Temple and Lehmann bounds for a charge screened by an exponential cloud in the s wave

In the continuum in three dimensions, H = −½∇² + V(r) in atomic units, with V(r) = −(1/r + 0.1)e^(−0.2r). Bound the lowest level E with ℓ = 0, using N-term polynomials in r times r e^(−r) or in r² times r e^(−0.3r²) as reduced radial functions. Errors are relative to the binding energy.

Bounds are rounded outwards (lower ones down, upper ones up). Errors and the gap come from the printed numbers; errors marked "under" are worst cases, rounded up.

Temple's bound, E ≥ ⟨H⟩ − σ²/(ρ − ⟨H⟩) with σ² = ⟨H²⟩ − ⟨H⟩², follows from (H − E)(H − ρ) ≥ 0. It needs a ρ above ⟨H⟩ and no higher than the rest of this sector's spectrum. Interval arithmetic shows V ≥ −1/r. That Coulomb potential, a constant plus ½[−b/r] with b = 2, adds ½[−b²/(2n + 2)²] to that constant for n nodes. It therefore has its second level at ½[−(2/4)²] ≈ −0.1250, so take ρ = −0.125. For reference, node counting gives −0.401584126 < E < −0.401584125. The tables give the N-term Ritz upper bound, that state's variance and Temple bound, and Lehmann's lower bound. Brackets give errors from the middle of the node count's interval.

For u = r e^(−r), Hu/u = 1/r − 0.5 − e^(−0.2r)/r − 0.1e^(−0.2r). ⟨1/r⟩ = 1, ⟨e^(−0.2r)/r⟩ = 100/121 ≈ 0.826446281 and ⟨e^(−0.2r)⟩ = 1000/1331 ≈ 0.751314801, so ⟨H⟩ ≈ −0.4015777611. The square is 1/r² − 1/r + 0.25 − 2e^(−0.2r)/r² + 0.8e^(−0.2r)/r + 0.1e^(−0.2r) + e^(−0.4r)/r² + 0.2e^(−0.4r)/r + 0.01e^(−0.4r), so ⟨H²⟩ ≈ 2.0000000000 − 1.0000000000 + 0.2500000000 − 3.6363636364 + 0.6611570248 + 0.0751314801 + 1.6666666667 + 0.1388888889 + 0.0057870370 ≈ 0.1612674611 and σ² ≈ 2.7629×10⁻⁶. Temple subtracts (2.7629×10⁻⁶)/0.27658 ≈ 9.990×10⁻⁶.
With u normalized and ru added, the matrices of 1, H and H² are S ≈ [[1, 1.5], [1.5, 3]], H ≈ [[−0.401578, −0.603767], [−0.603767, −0.710797]] and G ≈ [[0.161267, 0.242279], [0.242279, 1.08432]]. From the unrounded entries, Ritz's equation is λ² + 0.138972541λ − 0.105459030 ≈ 0. Lehmann's bound, the best Temple bound in the span, is the root below ρ of det(G − ρH − λ(H − ρS)), here λ² − 2.16094240λ − 1.02907911 ≈ 0.
N | Ritz | its σ² | its Temple bound | Lehmann
1 | −0.40157776 (0.0016%) | 2.76×10⁻⁶ | −0.4015878 (0.00092%) | −0.4015878 (0.00092%)
2 | −0.40158169 (0.00061%) | 6.46×10⁻⁶ | −0.401606 (0.0054%) | −0.4015873 (0.00079%)
3 | −0.401584074 (0.000013%) | 4.31×10⁻⁷ | −0.4015857 (0.00039%) | −0.40158436 (0.000058%)
4 | −0.4015841238 (under 6×10⁻⁷%) | 1.585×10⁻⁸ | −0.401584182 (0.000014%) | −0.4015841325 (1.7×10⁻⁶%)
At N = 4, the Ritz state's innermost 1% of probability carries 85% of σ², and its outermost 1% carries 2%.

For u = r e^(−0.3r²), Hu/u = 0.9 − 0.18r² − e^(−0.2r)/r − 0.1e^(−0.2r). ⟨r²⟩ = 5/2 = 2.5, ⟨e^(−0.2r)/r⟩ ≈ 0.700138 and ⟨e^(−0.2r)⟩ ≈ 0.752814, so ⟨H⟩ ≈ −0.325419. The square is 0.81 − 0.324r² + 0.0324r⁴ − 1.8e^(−0.2r)/r − 0.18e^(−0.2r) + 0.36r e^(−0.2r) + 0.036r²e^(−0.2r) + e^(−0.4r)/r² + 0.2e^(−0.4r)/r + 0.01e^(−0.4r), so ⟨H²⟩ ≈ 0.81000 − 0.81000 + 0.33750 − 1.26025 − 0.13551 + 0.37491 + 0.06150 + 0.91715 + 0.11366 + 0.00575 ≈ 0.4147 and σ² ≈ 0.3088. Temple subtracts 0.3088/0.2004 ≈ 1.541.
Adding r²u gives S ≈ [[1, 2.5], [2.5, 10.4167]], H ≈ [[−0.325419, −0.837274], [−0.837274, −0.40793]] and G ≈ [[0.414727, 0.530362], [0.530362, 2.92588]]. From the unrounded entries, Ritz's equation is λ² − 0.0932771λ − 0.136387 ≈ 0. Lehmann's is λ² + 0.451107λ − 1.96687 ≈ 0.
N | Ritz | its σ² | its Temple bound | Lehmann
1 | −0.325 (19%) | 0.309 | −1.87 (366%) | −1.87 (366%)
2 | −0.325 (19%) | 0.301 | −1.83 (356%) | −1.65 (311%)
3 | −0.369 (8.1%) | 0.282 | −1.53 (281%) | −1.177 (193%)
4 | −0.371 (7.6%) | 0.292 | −1.56 (288%) | −1.145 (185%)
6 | −0.383 (4.6%) | 0.289 | −1.51 (276%) | −1.007 (151%)
8 | −0.388 (3.4%) | 0.283 | −1.47 (266%) | −0.942 (135%)
At N = 8 (2.0 s), the Ritz state's innermost 1% of probability carries 82% of σ², and its outermost 1% carries 1%.

With ρ = −0.125, the tables give at best −0.4015841325 ≤ E ≤ −0.4015841238, a gap of 2.2×10⁻⁶%.